The mixture A₅BC in a three-dimensional trap, with Gaussian forces

Five bosons A of mass 4, one particle B of mass 2 and one particle C of mass 1 move in ℝ³, each with p²/2m + ½mx² (ħ = ω = 1). A pair at distance r has V = 0.2 exp(−r²/4) for AA, V = 0.2 exp(−r²/4) for AB, V = −0.8 exp(−r²/4) for AC and V = −0.8 exp(−r²/4) for BC. E is the ground-state energy.

Bounds, including those on the pairs' levels, are rounded outwards (lower ones down, upper ones up). The gap and percentages come from the printed numbers.

The total mass is 20 + 2 + 1 = 23. Post's identity makes H − 3/2 a sum of pair terms ½wp² + ½kr² + V, with k = mm′/23 and w = (m + m′)²/(23mm′). Bazley's projection certifies their levels.
pair | number | k | w | √(wk) | first order | level ≥
AA | 10 | 16/23 | 4/23 | 0.3478 | 0.5217 + 0.1676 | 0.6885
AB | 5 | 8/23 | 9/46 | 0.26087 | 0.3913 + 0.1546 | 0.5440
AC | 5 | 4/23 | 25/92 | 0.2174 | 0.3261 − 0.5320 | −0.2500
BC | 1 | 2/23 | 9/46 | 0.130435 | 0.1957 − 0.4962 | −0.3742
So E ≥ 1.5 + 10 × 0.6885 + 5 × 0.5440 − 5 × 0.2500 − 0.3742 = 9.4808.

The internal kinetic energy of A₅ can be reshared, since any normalized mix of pᵢ − P/N, pⱼ − P′/N′ and two species' relative momentum is conjugate to r, with P and P′ their total momenta. A share s from N bosons of total mass M gives like pairs w = 4s/M, and n unlike pairs √w = Σ√(s(N − 1)²/Mn) + √((M + M′)²/23MM′n). A gives 0.816 (was 20/23) to AA, 0.075 (was 2/23) to AB and 0.109 (was 1/23) to AC (0.36 s to optimize).
pair | w, rounded down | √(wk) | first order | level ≥
AA | 0.816 × 1/5 ≥ 0.16320 | 0.3369 | 0.5054 + 0.1685 | 0.6731
AB | [√(0.075 × 4/25) + √(121/1150)]² ≥ 0.18828 | 0.2559 | 0.3839 + 0.1553 | 0.5372
AC | [√(0.109 × 4/25) + √(441/2300)]² ≥ 0.32483 | 0.23768 | 0.3565 − 0.5148 | −0.2026
BC | 9/46 ≥ 0.19565 | 0.130434 | 0.1957 − 0.4962 | −0.3742
Now E ≥ 1.5 + 10 × 0.6731 + 5 × 0.5372 − 5 × 0.2026 − 0.3742 = 9.5298.

From above take exp(−½Σar²), with a = 0.66 for AA, 0.32 for AB, 0.27 for AC and 0.17 for BC. A pair has ⟨r²⟩ = (3/2)R and ⟨exp(−r²/4)⟩ = (1 + R/4)^(−3/2), where R is its resistance in a network of conductances a. Modes within A have stiffness 5 × 0.66 + 1 × 0.32 + 1 × 0.27 = 3.89. Energies are rounded up.
pair | R | (3/4)a(1/m + 1/m′) | (3/4)kR | ⟨V⟩ | all such pairs
AA | 2/3.89 ≈ 0.51414 | 0.24750 | 0.26825 | 0.16683 | 6.82580
AB | (4/5)/3.89 + 1/1.751 ≈ 0.77676 | 0.18000 | 0.20264 | 0.15326 | 2.67950
AC | (4/5)/3.89 + 1/1.5037 ≈ 0.8707 | 0.25313 | 0.11357 | −0.59537 | −1.14335
BC | 1/0.902203 ≈ 1.108398 | 0.19125 | 0.07229 | −0.55431 | −0.29077
With the centre of mass, E ≤ 9.5712.

So 9.5298 ≤ E ≤ 9.5712. The gap 0.0414 is 0.69% of the trial state's Σ|⟨V⟩| = 5.97, and resharing closed 54% of Post's. Gaussians of the unrounded widths overshoot the reshared levels by totals of 0.0005 for AA, 0.0024 for AB, 0.0030 for AC and 0.0246 for BC, leaving 0.0109 for the trial state's extra kinetic energy and rounding. Attraction wins, as E is below the free 10.5.

Changing only AB gives:
V for AB | A's share to AB | Post | reshared | upper
−0.2 exp(−r²/4) | 0.11 | 7.936 | 7.985 | 8.015
0.1 exp(−r²/4) | 0.08 | 9.101 | 9.148 | 9.187
0.4 exp(−r²/4) | 0.06 | 10.222 | 10.278 | 10.331